Barta's rule for spinless fermions on a graph of six sites and seven bonds

The bonds ⟨ij⟩ are 1–2, 2–3, 2–4, 2–5, 2–6, 4–6, 5–6. N fermions have H = Σ [V nᵢnⱼ − t(cᵢ†cⱼ + cⱼ†cᵢ)]. Does Barta's rule, that E₀ ≥ min Hψ/ψ for positive ψ, apply to the lowest level E₀ of the sector named? Enclose that level.
  N = 4; t = 1; V = −2; odd under the site swap (1 3)(4 5) and even under the site swap (1 3)

Bounds are rounded outwards (lower ones down, upper ones up). Percentages come from the rounded numbers as printed.

Label each site by its occupation, and order the creation operators by site. A symmetry relabels them, and reordering gives a sign. The amplitudes (with their weights) are ψ₁ on 110110 (2), ψ₂ on 110101 (4), ψ₃ on 100111 (2), ψ₄ on 010111 (1). Configurations unrelated to these vanish in this sector. The weight w counts the configurations that share an amplitude, up to a sign. H is symmetric for the squared norm Σ wψ², and ⟨H⟩ = Σ wψ(Hψ)/Σ wψ². Now
  (Hψ)₁ = −6ψ₁ − 2ψ₂ − ψ₃
  (Hψ)₂ = −ψ₁ − 8ψ₂ + ψ₃
  (Hψ)₃ = −ψ₁ + 2ψ₂ − 4ψ₃ − ψ₄
  (Hψ)₄ = −2ψ₃ − 10ψ₄
The rule needs every off-diagonal element of H to be negative or zero. Around ψ₂ → ψ₁ → ψ₃ → ψ₂ the elements are −1, −1, 2. An odd number are positive, and changing the signs of amplitudes keeps the elements' product. So they cannot all be made negative, and the rule does not apply.

For an upper bound, ψ = (0, −1, 2, 11) has Hψ = (0, 10, −21, −114) and ⟨H⟩ = (−40 − 84 − 1254)/(4 + 8 + 121) = −1378/133 ≤ −10.3609.

Making every off-diagonal element negative can only lower E₀, as replacing ψ by |ψ| shows, and then the rule holds. That matrix maps (2, 2, 3, 12) to (−19, −21, −30, −126), so E₀ ≥ −21/2 = −10.5. Completing squares keeps the signs:
  ⟨ψ|H + 52/5|ψ⟩ = (2/5)(−5ψ₃ + ψ₄)² + (2/35)(−5ψ₁ + 10ψ₂ + 7ψ₃)² + (8/595)(−5ψ₁ + 17ψ₂)² + (598/85)ψ₁² ≥ 0,
so E₀ ≥ −52/5.

Hence −10.4 ≤ E₀ ≤ −10.3609, a gap of 11% of the trial energy's depth below the best unsymmetrized configuration (at −10). Numerically (uncertified) E₀ ≈ −10.3630, so the lower bound has 95% of the slack.